BH⁵⁺ at a bond length of 1.5, lowest δ state: a lower bound from the local energy, built term by term

An electron moves around two fixed nuclei on the z axis: A, of charge 5, at z = −0.75, and B, of charge 1, at z = 0.75. The boron nucleus is A, not B. The electron's distances are a from A and b from B. E is the lowest level with angular momentum 2 about the z axis. In atomic units, without the constant Coulomb energy between A and B,
  H = −∇²/2 + V, with V = −5/a − 1/b.
A large variational calculation gives E ≈ −1.83883 (computed), and the continuum for this symmetry starts at 0. The task is to prove a lower bound without a basis set.

Use the prolate spheroidal coordinates λ = 2(a + b)/3 and μ = 2(a − b)/3, and let p = λ² − μ², so that λ ≥ 1, −1 ≤ μ ≤ 1 and V = 16μ/(3p) − 8λ/p. The lowest state is unique and has no nodes beyond those that its symmetry forces, so it is χ times a function of λ and μ, where χ = (x + iy)². As ∇²χ = 0, ∇²(χf) = χΔf, where Δf = ∇²f + 2∇χ·∇f/χ. Then
  |∇λ|² = 16(λ² − 1)/(9p), |∇μ|² = 16(1 − μ²)/(9p), ∇λ·∇μ = 0, Δλ = 32λ/(3p), Δμ = −32μ/(3p).

The local energy of φ = χ exp(−S) is
  W = Hφ/φ = V + ΔS/2 − |∇S|²/2.
For any state ψ of this form, integration by parts gives ⟨ψ|H − W|ψ⟩ = ∫|∇ψ − ψ∇φ/φ|²/2 ≥ 0, so E ≥ inf W (Barta's inequality). Here S must be finite inside the region. It may have cusps, but no kink across a surface, which would add a delta function to W. W is concave in the coefficients of S, so optimizing them is a convex problem with one constraint for each configuration, and only a few constraints are active. Adding a multiple of f to S changes W at the rate Δf/2 − ∇S·∇f. It can raise the best bound by at most its coefficient times the sum of these rates, weighted by the active constraints' Lagrange multipliers. Limits are for ε → 0⁺. Where W diverges, the constraint is that its leading coefficient is not negative, and the rates are those of that coefficient. The rates use the printed coefficients. Multipliers and optimized values are only computed. The multipliers add up to 1, apart from those where W diverges, and negligible ones are left out. “Proved” means that W ≥ the bound, with its denominators cleared, was verified rigorously for all configurations by Bernstein subdivision. Proved bounds are rounded down, and the gaps and their percentages come from the bounds and E as printed.

Start with S = αλ + βμ, for which
  W = −8α²(λ² − 1)/(9p) − 8β²(1 − μ²)/(9p) + 8(2α − 3)λ/(3p) + 16(1 − β)μ/(3p).
With β = 1 and α = 1.5, E ≥ −2 is proved, which leaves a gap of 0.16 to the computed E.
At the optimum, the active constraints are:
  (1) λ = 6, μ = 1 (on the axis, 3.8 from B): W = −8α²/9 + 32α/35 − 16β/105 − 128/105, multiplier 1
  (2) λ = 1, μ = ε − 1 (at A): εW → 8α/3 + 8β/3 − 20/3, multiplier 0.36
  (3) λ = 1 + ε, μ = 1 (at B): εW → 8α/3 − 8β/3 − 4/3, multiplier 0.3
Constraint (1) lies on μ = 1, where
  W = −8α²/9 + 16(1 − β)/(3(λ² − 1)) + 8(2α − 3)λ/(3(λ² − 1)).

Each new term comes from a scan of simple ones, with constants sized from the variational wave function. Every candidate in turn is added, with all the coefficients roughly optimized, and one is picked by how much of the gap it closes, with a penalty for a long Δf. The other candidates shown are sampled afterwards, favouring those that gain, but leaving out any that beat it or nearly tie. Pairs of the candidates shown are tried too, though some may be skipped. A pair is kept only if it looks clearly better than those tried that include the term picked and have no tiny coefficient. The search also tries dropping a term that it added earlier, or changing any constant in it. These tries are reported only when they are adopted.

Round 1. About 45 candidates are tried for a term γf, including these:
  f = ln(10 + λ + μ), Δf = (96(λ − μ)/(10 + λ + μ) + 16(μ² − λ²)/(10 + λ + μ)²)/(9p).
  f = μ²/λ, Δf = 32(1/λ − μ²/λ³ − 9μ²/λ)/(9p).
  f = μ², Δf = 32(1 − 7μ²)/(9p).
  f = μ²/(0.5 + μ²), Δf = 64(1 − 13μ² − 6μ⁴)/(9(1 + 2μ²)³(λ² − μ²)).
  f = μ/(1 + λ), Δf = (−96μ/(1 + λ) − 96λμ/(1 + λ)² + 32μ(λ² − 1)/(1 + λ)³)/(9p).
With all the coefficients optimized again:
  f | rates at (1), (2), (3) | weighted sum | best γ | bound
  ln(10 + λ + μ) | −0.12, 0.53, 0 | 0.071 | no gain (meaning under about 1% of what is left to gain)
  μ²/λ | 0.0061, −8, −8 | −5.3 | −0.22 | −1.873
  μ² | −0.30, −5.3, −5.3 | −3.8 | −0.079 | −1.855
  μ²/(0.5 + μ²) | −0.068, −1.2, −1.2 | −0.86 | −0.17 | −1.920
  μ/(1 + λ) | 0.019, 2, −2 | 0.14 | no gain
Keep μ², so that S = αλ + βμ + γμ².
With γ = −0.08, β = 1.02 and α = 1.4, E ≥ −1.8556 is proved, which leaves a gap of 0.017.
At the optimum, the active constraints are:
  (1) λ = 2.53, μ = −0.4 (1.6 from A): multiplier 0.92
  (2) λ = 2.5, μ = 1 (on the axis, 1.1 from B): W = −8α²/9 + 160α/63 − 64β/63 − 128γ/63 − 176/63, multiplier 0.08

Round 2. About 40 candidates are tried for a term δf, including these:
  f = μ⁴, Δf = 64(μ² − 3μ⁴)/(3p).
  f = ln(1 + λ), Δf = (96λ/(1 + λ) − 16(λ² − 1)/(1 + λ)²)/(9p).
  f = ln(3 + λ − μ), Δf = (96(λ + μ)/(3 + λ − μ) + 16(μ² − λ²)/(3 + λ − μ)²)/(9p).
  f = λ/(3 + λ), Δf = (96λ/(3 + λ) + 32(1 − 4λ²)/(3 + λ)² + 32(λ³ − λ)/(3 + λ)³)/(9p).
  f = μ²/(0.2 + μ²), Δf = (32(1 − 7μ²)/(0.2 + μ²) + 32(11μ⁴ − 5μ²)/(0.2 + μ²)² + 128(μ⁴ − μ⁶)/(0.2 + μ²)³)/(9p).
  f = μ²/λ.
With all the coefficients optimized again:
  f | rates at (1), (2) | weighted sum | best δ | bound
  μ⁴ | 0.21, −4.1 | −0.13 | −0.0089 | −1.8539
  ln(1 + λ) | −0.059, −0.058 | −0.059 | −0.14 | −1.8461
  ln(3 + λ − μ) | −0.038, 0.19 | −0.020 | −0.22 | −1.8517
  λ/(3 + λ) | −0.026, −0.027 | −0.026 | −0.34 | −1.8455
  μ²/(0.2 + μ²) | −0.39, −0.28 | −0.38 | −0.0045 | −1.8533
  μ²/λ | 0.084, −0.71 | 0.020 | 0.020 | −1.8545
Keep λ/(3 + λ), so that S = αλ + βμ + γμ² + δλ/(3 + λ).
With δ = −0.34, γ = −0.08, β = 1.022 and α = 1.4348, E ≥ −1.8457 is proved, which leaves a gap of 0.0069.
At the optimum, the active constraints are:
  (1) λ = 2.22, μ = −0.4 (1.4 from A): multiplier 0.73
  (2) λ = 6.3, μ = −0.4 (4.4 from A): multiplier 0.21
  (3) λ = 2.2, μ = 1 (on the axis, 0.90 from B): multiplier 0.06

Round 3. About 35 candidates are tried for a term ηf, including these:
  f = μ⁴.
  f = μ⁵, Δf = 160(2μ³ − 5μ⁵)/(9p).
  f = μ⁶, Δf = 32(5μ⁴ − 11μ⁶)/(3p).
  f = μ²/(1 + λ), Δf = (32(1 − 7μ²)/(1 + λ) − 96λμ²/(1 + λ)² + 32μ²(λ² − 1)/(1 + λ)³)/(9p).
  f = 1/(1.2 + μ), Δf = (96μ/(1.2 + μ)² + 32(1 − μ²)/(1.2 + μ)³)/(9p).
  f = ln(3 + λ²), Δf = (32(7λ² − 1)/(3 + λ²) + 64(λ² − λ⁴)/(3 + λ²)²)/(9p).
  f = 1/(3 + μ), Δf = (96μ/(3 + μ)² + 32(1 − μ²)/(3 + μ)³)/(9p).
With all the coefficients optimized again:
  f | rates at (1), (2), (3) | weighted sum | best η | bound
  μ⁴ | 0.27, 0.033, −5.6 | −0.13 | −0.0088 | −1.8445
  μ⁵ | −0.19, −0.023, −6.9 | −0.56 | −0.0063 | −1.8424
  μ⁶ | 0.11, 0.014, −8.3 | −0.41 | −0.0068 | −1.8438
  μ²/(1 + λ) | 0.071, 0.0094, −0.87 | 0.0016 | no gain
  1/(1.2 + μ) | 0.44, 0.054, 0.29 | 0.35 | 0.0018 | −1.8449
  ln(3 + λ²) | 0.20, −0.51, 0.27 | 0.055 | 0.018 | −1.8449
  1/(3 + μ) | 0.0019, 0.00023, 0.087 | 0.0067 | 0.61 | −1.8419
Keep 1/(3 + μ), so that S = αλ + βμ + γμ² + δλ/(3 + λ) + η/(3 + μ).
With η = 0.6, δ = −0.35, γ = −0.0986, β = 1.0937 and α = 1.4333, E ≥ −1.8421 is proved, which leaves a gap of 0.0033.
At the optimum, the active constraints are:
  (1) λ = 2.22, μ = −0.3 (1.4 from A): multiplier 0.69
  (2) λ = 6.2, μ = −0.3 (4.4 from A): multiplier 0.22
  (3) λ = 2.2, μ = −1 (on the axis, 0.90 from A): multiplier 0.05
  (4) λ = 2.2, μ = 1 (on the axis, 0.90 from B): multiplier 0.04
Constraint (3) lies on μ = −1, where
  W = 16δλ/(3(3 + λ)(λ² − 1)) − 16δ/(9(3 + λ)²) − 16δλ²/(3(3 + λ)²(λ² − 1)) + 16δλ/(9(3 + λ)³) + 4(4β − 8γ − η − 4)/(3(λ² − 1)) + 8(2α − 3)λ/(3(λ² − 1)) − 8(α + δ/(3 + λ) − δλ/(3 + λ)²)²/9.

Round 4. About 30 candidates are tried for a term ζf, including these:
  f = λ/(1 + λ), Δf = 32(1 + 2λ)/(9(1 + λ)²(λ² − μ²)).
  f = ln(0.5 + μ²), Δf = (32(1 − 7μ²)/(0.5 + μ²) + 64(μ⁴ − μ²)/(0.5 + μ²)²)/(9p).
  f = ln(3 + λ²).
  f = 1/λ², Δf = −32(1/λ⁴ + 1/λ²)/(3p).
  f = μ⁴.
  f = μ⁴/λ², Δf = 32(2μ²/λ² − μ⁴/λ⁴ − 7μ⁴/λ²)/(3p).
With all the coefficients optimized again:
  f | rates at (1), (2), (3), (4) | weighted sum | best ζ | bound
  λ/(1 + λ) | −0.0014, −0.036, 0.0020, 0.0020 | −0.0087 | −0.096 | −1.8413
  ln(0.5 + μ²) | 0.42, 0.053, −1.9, −1.9 | 0.13 | 0.0090 | −1.8408
  ln(3 + λ²) | 0.20, −0.52, 0.27, 0.27 | 0.048 | 0.018 | −1.8414
  1/λ² | 0.099, 0.017, 0.12, 0.12 | 0.083 | 0.0046 | −1.8415
  μ⁴ | 0.18, 0.023, −5.6, −5.6 | −0.37 | −0.0086 | −1.8398
  μ⁴/λ² | 0.038, 0.00074, −1.0, −1.0 | −0.064 | −0.0035 | −1.8419
Keep μ⁴, so that S = αλ + βμ + γμ² + δλ/(3 + λ) + η/(3 + μ) + ζμ⁴.
With ζ = −0.009, η = 1.02, δ = −0.36, γ = −0.10661, β = 1.14875 and α = 1.4325, E ≥ −1.83984 is proved, which leaves a gap of 0.0010.
At the optimum, the active constraints are:
  (1) λ = 2.22, μ = −0.42 (1.4 from A): multiplier 0.58
  (2) λ = 2.23, μ = 0.33 (1.4 from B): multiplier 0.17
  (3) λ = 6.2, μ = 0.3 (4.4 from B): multiplier 0.12
  (4) λ = 6.3, μ = −0.4 (4.4 from A): multiplier 0.1
  (5) λ = 2.2, μ = −1 (on the axis, 0.90 from A): multiplier 0.03

Round 5. About 30 candidates are tried for a term κf, including these:
  f = ln(10 + λ − μ), Δf = (96(λ + μ)/(10 + λ − μ) + 16(μ² − λ²)/(10 + λ − μ)²)/(9p).
  f = μ⁴/λ².
  f = λ/(1 + λ).
One more from the sample is left out, because its weighted sum of rates is unreliable.
With all the coefficients optimized again:
  f | rates at (1), (2), (3), (4), (5) | weighted sum | best κ | bound
  ln(10 + λ − μ) | 0.0188, 0.0866, −0.0990, −0.101, −0.0664 | 0.0017 | 0.032 | −1.83978
  μ⁴/λ² | 0.061, 0.024, 0.00050, 0.0012, −1.0 | 0.0096 | no gain
  λ/(1 + λ) | −0.0011, −0.0026, −0.036, −0.035, 0.0024 | −0.0088 | −0.096 | −1.83921
Keep λ/(1 + λ), so that S = αλ + βμ + γμ² + δλ/(3 + λ) + η/(3 + μ) + ζμ⁴ + κλ/(1 + λ).
With κ = −0.1, ζ = −0.009, η = 1.02, δ = −0.247, γ = −0.1066, β = 1.1487 and α = 1.42911, E ≥ −1.83923 is proved, which leaves a gap of 0.00040.
At the optimum, the active constraints are:
  (1) λ = 3.31, μ = −0.42 (2.2 from A): multiplier 0.6698
  (2) λ = 1.79, μ = −0.42 (1.0 from A): multiplier 0.19
  (3) λ = 1.79, μ = 0.33 (1.1 from B): multiplier 0.12
  (4) λ = 1.8, μ = −1 (on the axis, 0.60 from A): multiplier 0.02
  (5) λ = 3, μ = −1 (on the axis, 1.5 from A): multiplier 0.0002

Round 6. About 25 candidates are tried for a term νf, including these:
  f = μ/(1 + λ).
  f = μ⁵.
  f = μ⁶.
  f = μ²/(0.5 + μ²).
  f = ln(λ² + μ²), Δf = 32(2 + 5λ² + 5μ²)/(9(λ² + μ²)²).
  f = μ⁴/λ².
With all the coefficients optimized again:
  f | rates at (1), (2), (3), (4), (5) | weighted sum | best ν | bound
  μ/(1 + λ) | −0.0098, 0.13, −0.42, 1.0, 0.11 | −0.012 | no gain
  μ⁵ | −0.091, −0.33, 0.12, 12, 3.3 | 0.13 | 0.0020 | −1.83899
  μ⁶ | 0.059, 0.21, 0.066, −14, −4 | −0.19 | −0.0014 | −1.83894
  μ²/(0.5 + μ²) | −0.062, −0.22, −0.76, −1.1, −0.30 | −0.20 | −0.0014 | −1.83902
  ln(λ² + μ²) | −0.534, 1.17, 1.01, 0.205, −0.571 | −0.010 | no gain
  μ⁴/λ² | 0.014, 0.14, 0.055, −3.1, −0.19 | −0.019 | no gain
Keep μ⁶, so that S = αλ + βμ + γμ² + δλ/(3 + λ) + η/(3 + μ) + ζμ⁴ + κλ/(1 + λ) + νμ⁶.
With ν = −0.0014, κ = −0.097, ζ = −0.006, η = 0.959, δ = −0.2517, γ = −0.10429, β = 1.141925 and α = 1.42916, E ≥ −1.838939 is proved, which leaves a gap of 0.00011.

In all, S = 1.42916λ + 1.141925μ − 0.10429μ² − 0.2517λ/(3 + λ) + 0.959/(3 + μ) − 0.006μ⁴ − 0.097λ/(1 + λ) − 0.0014μ⁶
gives E ≥ −1.838939. The gap is 0.068% of the first one, and 0.0059% of the binding energy. Optimized, all the terms give −1.838935, and leaving out one that was added earlier would give:
  without μ²: −1.8529
  without λ/(3 + λ): −1.8409
  without 1/(3 + μ): −1.8420
  without μ⁴: −1.83932
  without λ/(1 + λ): −1.83952